One proton and two neutrons in the 0f7/2 shell with a delta force: bounds on the lowest T = 1/2 level

One proton and two neutrons occupy one j = 7/2 orbit, a finite basis of 16 states, as in the simplest model of ⁴³Sc on a ⁴⁰Ca core. In MeV,
H = −2 n₀ − 2.1 n₁ − 0.48 n₂ − 0.99 n₃ − 0.23 n₄ − 0.94 n₅ − 0.12 n₆ − 1.63 n₇,
where n_J counts the pairs of angular momentum J = 0, …, 7 (isospin 1 for even J, 0 for odd). The pair energies are those of an attractive contact force whose spin-triplet strength is 2 times its singlet strength, scaled and rounded. Bound E, the lowest of the 16 levels with isospin T = 1/2 and any total spin I.

After allowing for any numerical error, bounds are rounded outwards (lower ones down, upper ones up), and the certificate's collected terms down. Gaps and percentages come from the printed numbers.

⟨H⟩ depends only on the mean n_J ≥ 0, so minimizing it under any conditions that every state obeys bounds E from below. There are 3·2/2 = 3 pairs, so E ≥ 3·(−2.1) = −6.3. Written as a sum over pairs, T² fixes Y = n₀ + n₂ + n₄ + n₆ at T(T + 1)/2 + 3·3·1/8 = 3/2. These sum rules give −6.15, at n₀ = 3/2 and n₁ = 3/2.

The square of the rank-k multipole operator (k = 1, …, 7) can't be negative. Recoupled into pairs, it is G_k = 3 + 2 Σ R_k(J) n_J ≥ 0, with R_k(J) = −8(−1)^J{7/2 7/2 J; 7/2 7/2 k} (a 6j symbol). The isovector one (k ≥ 1) is G′_k = 9 + 2 (Σ_(J even) − 3 Σ_(J odd)) R_k(J) n_J ≥ 0. The SO(5) quasi-spin Casimir gives n₀ = [(3 − v)(19 − v)/4 + t(t + 1) − 3/4]/8 at seniority v and reduced isospin t. State counting allows (v, t) = (1, 1/2) and (3, 1/2), with n₀ = 9/8 and 0, so n₀ ≤ 9/8.

Of these 15 inequalities the minimum violates five. Each step imposes the violated one that raises the bound most. Only the closest runners-up are named.
1. Imposing n₀ ≤ 9/8 gives E ≥ −5.58, at n₀ = 9/8, n₁ = 3/2 and n₂ = 3/8. In its place, G₃ (which was −1.9) would give −5.63, G₁ (which was −2.8) would give −5.77 and G′₇ (which was −1.0) would give −6.05.
2. G₁ = 3 − (126 n₀ + 118 n₁ + 102 n₂ + 78 n₃ + 46 n₄ + 6 n₅ − 42 n₆ − 98 n₇)/63 is −8/3 there. Imposing G₁ ≥ 0 gives E ≥ −5.22, at n₀ = 9/8, n₁ = 13/18, n₂ = 3/8 and n₇ = 7/9. In its place, G₃ (which was −1.1) would give −5.27 and G′₇ (which was −0.60) would give −5.52.
Now all 15 hold. For a certificate, subtract the conditions with rounded multipliers, collect terms, and give all 3 pairs the lowest coefficient:
H ≥ H − 1.468 (9/8 − n₀) − 0.1371 G₁ − 1.585 (Y − 3/2)
≥ 0.314 − 1.843 n₀ − 1.844 n₁ − 1.844 n₂ − 0.821 n₃ − 1.715 n₄ − 0.927 n₅ − 1.797 n₆ − 1.844 n₇
≥ 0.314 − 3·1.844 ≥ −5.22.
Leaving out one group at a time, the linear program falls to −5.63 without seniority and to −5.52 without the odd-rank G_k, and can spare the G′_k or the even-rank G_k.

Trial states in this sector bound E from above. The one of seniority 1, with n_J ≈ 1.13, 0.13, 0.07, 0.29, 0.13, 0.46, 0.18, 0.63, gives E ≤ −4.33. The best T = 1/2 vector in 22 determinants (7 ms), with n_J ≈ 0.99, 0.33, 0.37, 0.12, 0.12, 0.16, 0.02, 0.90, gives E ≤ −4.59. The best vector's excess of 0.63 MeV over −5.22 comes from the certificate's terms (multiplier times value in the unrounded state), led by 1.468·0.139 for (9/8 − n₀) (32%), 0.917·0.157 for n₅ (23%), 0.1371·1.00 for G₁ (22%), 1.023·0.115 for n₃ (19%) and 0.129·0.124 for n₄ (3%). The other 1% is rounding and smaller terms.

For O of the form a†a†a† (T1) or a†a†a (T2), the three-body terms of O†O + OO† ≥ 0 cancel, which leaves 37 matrix conditions on the n_J, of size ≤ 8. Step 2 violates three, above all T2 at rank 1/2 and isospin 1/2. That one implies −57 n₀ − 52 n₁ + 44 n₂ + 181 n₃ + 165 n₄ + 30 n₅ − 29 n₆ + 89 n₇ ≥ 0, where step 2 has −16, and this cut alone gives −5.20. With all 37, a minimum (uncertified) has n_J ≈ 1.13, 0.66, 0.30, 0.00, 0.08, 0.00, 0.00, 0.84.
conditions | E ≥ | gap | time
sum rules | −6.15 | 72% | <1 ms
linear program | −5.22 | 29% | 1 ms
+ T1 | −5.22 | 29% | 30 ms
+ T2 | −5.17 | 27% | 70 ms
Gaps to the upper bound are shares of the 2.16 MeV of binding below −2.43, the mean energy of all T = 1/2 states. So −5.17 ≤ E ≤ −4.59 MeV, with the lower bound from the T2 row, whose own certificate isn't printed.

With one proton, other numbers of neutrons and the least isospin that each allows, the two lower bounds and the upper one are:
neutrons | levels | linear program | + T1, T2 | E ≤
1 | 4 | −2.10 | −2.10 | −2.09
2 | 16 | −5.22 | −5.17 | −4.59
3 | 34 | −6.72 | −6.69 | −5.72
4 | 45 | −9.40 | −9.30 | −8.16
The second difference E(1) + E(3) − 2E(2) is therefore between 0.39 and 2.53 MeV. So E(2) lies below the mean of its neighbours.